Enclosing the natural occupation numbers of trans-crotonaldehyde

trans-Crotonaldehyde, C₄H₆O, has the SMILES C/C=C/C=O, whose order numbers its heavy atoms. Its heavy atoms are held planar, with these (x, y, z) in Å and their images under x → −x: C1 (0, −0.27, 1.75), C2 (0, 0.33, 0.38), C3 (0, −0.36, −0.78), C4 (0, 0.34, −2.07), O5 (0, −0.22, −3.16), H on C1 (−0.88, 0.06, 2.32), H on C1 (0, −1.36, 1.72). The other hydrogens lie on the outer bisectors, with C–H = 1.09 Å. π means odd in x. Ĥ is the Coulomb Hamiltonian of 6 π electrons (32 more are frozen) in 6 orbitals: π₁² π₂² π₃² of Hartree–Fock (RHF) in cc-pVDZ, and the 3 virtual π combinations closest to the STO-3G space. Its rounded integrals define a finite-basis problem, not the continuum one. Energies are in mEh, with totals counted from E(RHF) = −229.820 Eh. The Fock levels are π₁ −588 (48% on C1), π₂ −523 (51% on O5), π₃ −376 (43% on C3), π₄ 174 (36% on C2), π₅ 354 (34% each on C3 and C4) and π₆ 627 (48% each on C1 and H). Percentages are uncertified weights of orbitals on atoms (all H together) and, below, of vectors in excitations i → a of the RHF determinant (only the largest are listed).

ψ is the lowest of 175 ¹A′ states (in Cs), and n₁ ≥ … ≥ n₆ are the eigenvalues of its spin-summed one-electron density matrix. Given sharp floors L under its energy and β under the next level, bound them from the energies E and occupations of trial states φ: Ritz vectors in the Hartree–Fock determinant's Krylov spaces. Bounds are rounded outwards. Widths are taken from the printed bounds; other table entries, intermediate steps and diagnostics use unrounded values.

As an exception, sums of occupations come from their rounded bounds. The margin (±) from Weyl's inequality is rounded up.

The second ¹A′ level (21% π₂ → π₄), rounded down, is β = 304. A verified Cholesky factorization of Ĥ − β plus a rank-one term proves that only ψ lies below it (this step needs the whole matrix, and is not timed below). A converged Temple bound gives L ≈ −61.636. By Eckart, the angle between φ and ψ has sin²θ ≤ (E − L)/(β − L). Half of any orbital's occupation is a probability, sin²α, and no measurement separates two states by more than their angle, so α moves by at most θ. By min–max this holds for each n_k.

Krylov 4 lies 0.71994 above L, so θ ≤ arcsin √(0.71994/365.636) ≈ 0.04439. Its n₄ = 0.0828 has α = 0.2050, so ψ's lies between 2 sin²(0.2050 − θ) and 2 sin²(0.2050 + θ), in [0.051, 0.122]. Its n₃ = 1.9246 has α = 1.3753, so ψ's lies between 2 sin²(1.3753 − θ) and 2 sin²(1.3753 + θ), in [1.887, 1.955]. Weyl's inequality with the trace distance gives only n₄ = 0.0828 ± 0.0888, which does not even prove it positive. The last column divides by the uncertified true n₄ = 0.0875.
φ | dimension | ms to find φ | E − L | θ ≤ | true θ (uncertified) | n₃ of φ | of ψ | n₄ of φ | of ψ | width/n₄
RHF | 1 | <0.1 | 61.6 | 0.424 | 0.28 | 2 | [1.662, 2] | 0 | [0, 0.338] | 3.9
Krylov 2 | 2 | 0.4 | 9.65 | 0.164 | 0.12 | 1.9596 | [1.818, 2] | 0.0423 | [0, 0.186] | 2.1
Krylov 4 | 4 | 0.7 | 0.720 | 0.0444 | 0.037 | 1.9246 | [1.887, 1.955] | 0.0828 | [0.051, 0.122] | 0.81
Krylov 6 | 6 | 0.9 | 0.0619 | 0.0131 | 0.010 | 1.9193 | [1.908, 1.930] | 0.0876 | [0.077, 0.099] | 0.25
Krylov 8 | 8 | 1 | 0.00434 | 0.00345 | 0.0022 | 1.9193 | [1.9165, 1.9220] | 0.0874 | [0.0846, 0.0903] | 0.065

With Krylov 8's θ ≤ 0.00345:
occupation | φ's natural orbital | in φ | α | in ψ
n₁ | 93% π₁ | 1.9895 | 1.4984 | [1.9885, 1.9906]
n₂ | 78% π₂ | 1.9449 | 1.4040 | [1.9426, 1.9472]
n₃ | 80% π₃ | 1.9193 | 1.3685 | [1.9165, 1.9220]
n₄ | 100% π₄ | 0.0874 | 0.2106 | [0.0846, 0.0903]
n₅ | 99% π₅ | 0.0486 | 0.1565 | [0.0464, 0.0508]
n₆ | 99% π₆ | 0.0103 | 0.0718 | [0.0093, 0.0114]

The weak occupations, from n₄ on, add up to [0.140, 0.153], while 6 less the others gives [0.140, 0.153]. Between 0.02 and 1.98, a common rule for choosing active orbitals, lie n₂ to n₅, and provably no others. Lowering L by 0.1 would widen n₄ to [0.074, 0.102], by 1 to [0.049, 0.136] and by 10 to [0.004, 0.268].

Varying C1–C2 (moving its two sides rigidly), with new orbitals, Krylov 8 gives:
C1–C2 | E − L | β − L | θ ≤ | n₃ of φ | of ψ | n₄ of φ | of ψ
1.30 Å | 0.00594 | 361 | 0.00406 | 1.9214 (π₃) | [1.9181, 1.9245] | 0.0848 (π₄) | [0.0815, 0.0881]
1.50 Å | 0.00434 | 366 | 0.00345 | 1.9193 (π₃) | [1.9165, 1.9220] | 0.0874 (π₄) | [0.0846, 0.0903]
1.70 Å | 0.00363 | 366 | 0.00315 | 1.9180 (π₃) | [1.9154, 1.9205] | 0.0890 (π₄) | [0.0864, 0.0917]
1.80 Å | 0.00344 | 367 | 0.00307 | 1.9176 (π₃) | [1.9151, 1.9201] | 0.0895 (π₄) | [0.0869, 0.0921]